A sum of squares for the transverse-field Ising model on the complete bipartite graph of 2 + 3 sites

Each site has a spin ½ with Pauli matrices X, Y, Z, and a string is a product of these. Enclose the lowest eigenvalue E₀ of
  (a) H = 4Z₁Z₃ + 4Z₁Z₄ + 4Z₁Z₅ + 4Z₂Z₃ + 4Z₂Z₄ + 4Z₂Z₅ − 5X₁ − 5X₂ − 5X₃ − 5X₄ − 5X₅
  (b) H = −Z₁Z₃ − Z₁Z₄ − Z₁Z₅ − Z₂Z₃ − Z₂Z₄ − Z₂Z₅ − 5X₁ − 5X₂ − 5X₃ − 5X₄ − 5X₅
  (c) H = −Z₁Z₃ − Z₁Z₄ − Z₁Z₅ − Z₂Z₃ − Z₂Z₄ − Z₂Z₅ − 4X₁ − 4X₂ − 5X₃ − 5X₄ − 5X₅

Bounds are rounded outwards (lower ones down, upper ones up). Unless stated otherwise, percentages come from the rounded numbers as printed.

(a) Giving each term its own lowest eigenvalue, E₀ ≥ −49. The aim is to write the energy as a constant plus squares A†A, whose means cannot be negative. H is unchanged by the site permutations (3 4 5), (1 2) and (3 4). Average the ground state over the group that these generate, and write ≃ between operators that then have equal means. Then H ≃ 24Z₁Z₃ − 10X₁ − 15X₃. In A†A, two strings with real coefficients leave a cross term only if they commute, and a relative factor i reverses that. Take
  A₁ = 6 + 3Z₂Z₃ + 2Z₂Z₅ − 5X₂ + 2iY₂Z₄ − Z₁Z₂
    A₁†A₁ = 79 + 36Z₂Z₃ + 24Z₂Z₅ − 60X₂ − 12Z₁Z₂ + 12Z₃Z₅ + 12X₂Z₃Z₄ − 6Z₁Z₃ + 8X₂Z₄Z₅ − 4Z₁Z₅ + 20Z₂Z₄ − 4Z₁X₂Z₄ ≃ 79 + 70Z₁Z₃ − 60X₁ − 12Z₁Z₂ + 12Z₃Z₄ + 20X₁Z₃Z₄ − 4Z₁X₂Z₃
  A₂ = 4 − Z₁Z₃ + 11Z₁Z₄ + X₂ − 8iZ₁Y₄ − 2iY₁Z₅ + 3Z₁Z₂
    A₂†A₂ = 216 − 8Z₁Z₃ + 88Z₁Z₄ + 8X₂ + 24Z₁Z₂ − 22Z₃Z₄ − 2Z₁X₂Z₃ + 4X₁Z₃Z₅ − 6Z₂Z₃ + 22Z₁X₂Z₄ − 176X₄ − 44X₁Z₄Z₅ + 66Z₂Z₄ − 12X₁Z₂Z₅ ≃ 216 + 140Z₁Z₃ + 8X₁ + 24Z₁Z₂ − 22Z₃Z₄ + 8Z₁X₂Z₃ − 40X₁Z₃Z₄ − 176X₃
Let W = 2A₁†A₁ + A₂†A₂, and compare it with the energy term by term:
operator | coefficient in W | in 12H
Z₁Z₃ | 2·70 + 140 = 280 | 288
X₁ | 2·(−60) + 8 = −112 | −120
X₃ | −176 | −180
Z₁Z₂ | 2·(−12) + 24 = 0 | 0
Z₃Z₄ | 2·12 − 22 = 2 | 0
X₁Z₃Z₄ | 2·20 − 40 = 0 | 0
Z₁X₂Z₃ | 2·(−4) + 8 = 0 | 0
1 | 2·79 + 216 = 374 | 0
So 12H ≃ W − 374 + 8Z₁Z₃ − 8X₁ − 4X₃ − 2Z₃Z₄. As ⟨W⟩ ≥ 0 and no string's mean exceeds 1 in size, E₀ ≥ (−374 − 8 − 8 − 4 − 2)/12 = −33.

For an upper bound, take these blocks side by side (unnormalized, with Z = 1 on ↑):
  |↑⟩ + 4|↓⟩ on site 1, with ⟨X₁⟩ = 8/17, ⟨Z₁⟩ = −15/17
  |↑⟩ + 4|↓⟩ on site 2, with ⟨X₂⟩ = 8/17, ⟨Z₂⟩ = −15/17
  3|↑⟩ + |↓⟩ on site 3, with ⟨X₃⟩ = 3/5, ⟨Z₃⟩ = 4/5
  3|↑⟩ + |↓⟩ on site 4, with ⟨X₄⟩ = 3/5, ⟨Z₄⟩ = 4/5
  3|↑⟩ + |↓⟩ on site 5, with ⟨X₅⟩ = 3/5, ⟨Z₅⟩ = 4/5
A term's mean is the product of its parts' means in the blocks. This gives ⟨H⟩ = 4·(−15/17)·(4/5) + 4·(−15/17)·(4/5) + 4·(−15/17)·(4/5) + 4·(−15/17)·(4/5) + 4·(−15/17)·(4/5) + 4·(−15/17)·(4/5) − 5·(8/17) − 5·(8/17) − 5·(3/5) − 5·(3/5) − 5·(3/5) = −521/17 ≤ −30.6470.

Hence −33 ≤ E₀ ≤ −30.6470, a gap of 7.7% of the trial energy's depth below the spectrum's mean (at 0). Numerically (uncertified) E₀ ≈ −31.6438, so the lower bound has 58% of the slack. Of the unrounded lower bound's slack in the ground state, in shares rounded to add up, the squares in turn hold 34%, 16%, and the leftover terms 50%.

(b) Term by term, E₀ ≥ −31. Average as before. Then H ≃ −6Z₁Z₃ − 10X₁ − 15X₃. Take
  A₁ = 4 − Z₁Z₄ − 4X₁
    A₁² = 33 − 8Z₁Z₄ − 32X₁ ≃ 33 − 8Z₁Z₃ − 32X₁
  A₂ = 4Z₂Z₅ − X₅ − 4iZ₂Y₅
    A₂†A₂ = 33 − 32X₅ − 8Z₂Z₅ ≃ 33 − 32X₃ − 8Z₁Z₃
Let W = 5A₁² + 7A₂†A₂:
operator | in W | in 16H
Z₁Z₃ | 5·(−8) + 7·(−8) = −96 | −96
X₁ | 5·(−32) = −160 | −160
X₃ | 7·(−32) = −224 | −240
1 | 5·33 + 7·33 = 396 | 0
So 16H ≃ W − 396 − 16X₃. Thus E₀ ≥ (−396 − 16)/16 = −103/4 = −25.75.

For an upper bound, take the state with X₁ = X₂ = X₃ = X₄ = X₅ = 1. Only products of the fixed strings have nonzero means, so ⟨Z₁Z₃⟩ = ⟨Z₁Z₄⟩ = ⟨Z₁Z₅⟩ = ⟨Z₂Z₃⟩ = ⟨Z₂Z₄⟩ = ⟨Z₂Z₅⟩ = 0. This gives ⟨H⟩ = −5 − 5 − 5 − 5 − 5 = −25.

Hence −25.75 ≤ E₀ ≤ −25, a gap of 3.0% of the trial energy's depth below the spectrum's mean (at 0). Numerically E₀ ≈ −25.3090, so the lower bound has 59% of the slack. The squares hold 48%, 50%, and the leftover terms 2%.

(c) Term by term, E₀ ≥ −29. Average as before. Then H ≃ −6Z₁Z₃ − 8X₁ − 15X₃. Take
  A₁ = 5 − Z₁Z₄ − 5X₁ − iZ₁Y₅
    A₁†A₁ = 52 − 10Z₁Z₄ − 50X₁ + 10Y₁Y₅ ≃ 52 − 10Z₁Z₃ − 50X₁ + 10Y₁Y₃
  A₂ = 3Z₁ − 10Z₃ − iY₁ + 10iY₃
    A₂†A₂ = 210 − 60Z₁Z₃ − 6X₁ − 200X₃ − 20Y₁Y₃
Let W = 6A₁†A₁ + 3A₂†A₂:
operator | in W | in 40H
Z₁Z₃ | 6·(−10) + 3·(−60) = −240 | −240
X₁ | 6·(−50) + 3·(−6) = −318 | −320
X₃ | 3·(−200) = −600 | −600
Y₁Y₃ | 6·10 + 3·(−20) = 0 | 0
1 | 6·52 + 3·210 = 942 | 0
So 40H ≃ W − 942 − 2X₁. Thus E₀ ≥ (−942 − 2)/40 = −118/5 = −23.6.

For an upper bound, take the state with X₁ = X₂ = X₃ = X₄ = X₅ = 1. Then ⟨Z₁Z₃⟩ = ⟨Z₁Z₄⟩ = ⟨Z₁Z₅⟩ = ⟨Z₂Z₃⟩ = ⟨Z₂Z₄⟩ = ⟨Z₂Z₅⟩ = 0. This gives ⟨H⟩ = −4 − 4 − 5 − 5 − 5 = −23.

Hence −23.6 ≤ E₀ ≤ −23, a gap of 2.6% of the trial energy's depth below the spectrum's mean (at 0). Numerically E₀ ≈ −23.3457, so the upper bound has 58% of the slack. The squares hold 44%, 56%, and the leftover terms under 1%.